Local energies of the spin-½ XYZ bond-alternating chain

Each cell n ∈ ℤ has spins aₙ and bₙ of length ½ (ħ = 1), and

H = Σₙ [−aˣₙbˣₙ − 0.75 aʸₙbʸₙ − 2 aᶻₙbᶻₙ − 0.5 bˣₙaˣₙ₊₁ − 0.375 bʸₙaʸₙ₊₁ − bᶻₙaᶻₙ₊₁].

Bound the ground-state energy per cell, e, by Barta's inequality with Jastrow functions.

Bounds are rounded outwards (lower ones down, upper ones and ⟨H⟩ up), but a fraction's decimal after ≈ is rounded to the nearest. Gaps come from the printed bounds.

No off-diagonal element in the z basis is positive. The ground state is then nonnegative, so for any ψ > 0, e is an average of the local energy Hψ/ψ per cell over configurations, and at least its minimum. A pattern lists the sites in the order a₁, b₁, a₂, … and repeats.

For ψ = 1 the local energy is −0.84375 on ↑↑, 0.09375 on ↑↓, −0.375 on ↑↑↑↓, −0.53125 on ↑↑↓↓ and −61/96 on ↑↑↑↑↓↓, and a search of all patterns finds nothing lower than −0.84375.

For ψ = Πₙ u^(2 (aᶻₙbᶻₙ + bᶻₙaᶻₙ₊₁)), lowering aᶻₙ and lowering bᶻₙ multiplies ψ by u^(−2bᶻₙ₋₁ − 2aᶻₙ₊₁); lowering aᶻₙ and raising bᶻₙ, by u^(−2bᶻₙ₋₁ + 2aᶻₙ₊₁); lowering bᶻₙ and lowering aᶻₙ₊₁, by u^(−2aᶻₙ − 2bᶻₙ₊₁); lowering bᶻₙ and raising aᶻₙ₊₁, by u^(−2aᶻₙ + 2bᶻₙ₊₁) (with the values before the move).

pattern | local energy | at u = 3/2
↑↑ | −0.75 − 0.09375u⁻² | −0.7917
↑↓ | 0.75 − 0.65625u² | −0.7266
↑↑↑↓ | −0.375 | −0.3750
↑↑↓↓ | −0.25 − 0.21875u⁻² − 0.0625u² | −0.4878
↑↑↑↑↓↓ | −11/24 − 0.15625u⁻² − (1/48)u² | −0.5747

Each piece of the local energy depends on at most four consecutive spins, so a configuration is a path through overlapping words, and the lowest is a cycle. The table shows a few, including the lowest from a search of them all, the pattern ↑↑, so e ≥ −19/24 ≈ −0.7917.

For ψ = Πₙ u^(2 aᶻₙbᶻₙ) v^(2 (aᶻₙaᶻₙ₊₁ + bᶻₙbᶻₙ₊₁)) w^(2 bᶻₙaᶻₙ₊₁), lowering aᶻₙ and lowering bᶻₙ multiplies ψ by v^(−2aᶻₙ₋₁ − 2bᶻₙ₋₁ − 2aᶻₙ₊₁ − 2bᶻₙ₊₁) w^(−2bᶻₙ₋₁ − 2aᶻₙ₊₁); lowering aᶻₙ and raising bᶻₙ, by v^(−2aᶻₙ₋₁ + 2bᶻₙ₋₁ − 2aᶻₙ₊₁ + 2bᶻₙ₊₁) w^(−2bᶻₙ₋₁ + 2aᶻₙ₊₁); lowering bᶻₙ and lowering aᶻₙ₊₁, by u^(−2aᶻₙ − 2bᶻₙ₊₁) v^(−2bᶻₙ₋₁ − 2aᶻₙ − 2bᶻₙ₊₁ − 2aᶻₙ₊₂); lowering bᶻₙ and raising aᶻₙ₊₁, by u^(−2aᶻₙ + 2bᶻₙ₊₁) v^(−2bᶻₙ₋₁ + 2aᶻₙ − 2bᶻₙ₊₁ + 2aᶻₙ₊₂).

pattern | local energy | at u = 5/2, v = 5/4, w = 5/3
↑↑ | −0.75 − 0.03125u⁻²v⁻⁴ − 0.0625v⁻⁴w⁻² | −0.7613
↑↓ | 0.75 − 0.4375v⁻⁴w² − 0.21875u²v⁻⁴ | −0.3078
↑↑↑↓ | −0.375 | −0.3750
↑↑↓↓ | −0.25 − 0.21875u⁻²v⁴ − 0.0625v⁴w² | −0.7593
↑↓↑↓↓↑↓↑ | 0.0625 − 0.125u² | −0.7188

With words of six spins, the search finds no cycle below the pattern ↑↑, so e ≥ −0.7613.

A matrix-product state of bond dimension 16 gives e ≤ −0.754736. Each row below optimizes one factor for every product of z components of its type and of even degree. Distances count places in the order above. The factors printed above were simplified, so a row of the same type can do better. A gap is the distance to −0.754736 as a fraction of |e| ≈ 0.754736.

products | factors | e ≥ | gap | some lowest patterns | ⟨H⟩ in ψ | time
pairs, distance ≤ 1 | 2 | −0.790 | 4.7% | ↑↑, ↓↑, ↓↓ | −0.521 | 0.01 s
pairs, distance ≤ 2 | 4 | −0.7611 | 0.84% | ↑↑, ↓↓, ↑↑↓↓ | −0.672 | 0.01 s
pairs, distance ≤ 3 | 6 | −0.7564 | 0.22% | ↑↑, ↑↓, ↓↓ | −0.701 | 0.03 s
pairs, distance ≤ 4 | 8 | −0.75567 | 0.12% | ↑↑, ↑↓, ↓↓ | −0.715 | 0.04 s
pairs, distance ≤ 5 | 10 | −0.75529 | 0.073% | ↑↑, ↑↓, ↓↑ | −0.722 | 0.1 s
pairs, distance ≤ 6 | 12 | −0.75526 | 0.069% | ↑↑, ↑↓, ↓↑ | not computed | 0.3 s
degree ≤ 4, distance ≤ 3 | 8 | −0.75570 | 0.13% | ↑↑, ↑↓, ↓↑ | −0.717 | 0.04 s
degree ≤ 4, distance ≤ 4 | 16 | −0.75537 | 0.084% | ↑↑, ↑↓, ↓↑ | −0.735 | 0.1 s

So local energies and that state give −0.75526 ≤ e ≤ −0.754736. The lower bound comes from the optimized factors of the row “pairs, distance ≤ 6”, by a separate certificate that is not printed. For comparison, locally translation-invariant density matrices on eight spins give e ≥ −0.754833 (0.9 s), a gap of 0.000097, which is 5.4 times narrower than the 0.000524 of local energies. Altogether, with those density matrices, −0.754833 ≤ e ≤ −0.754736.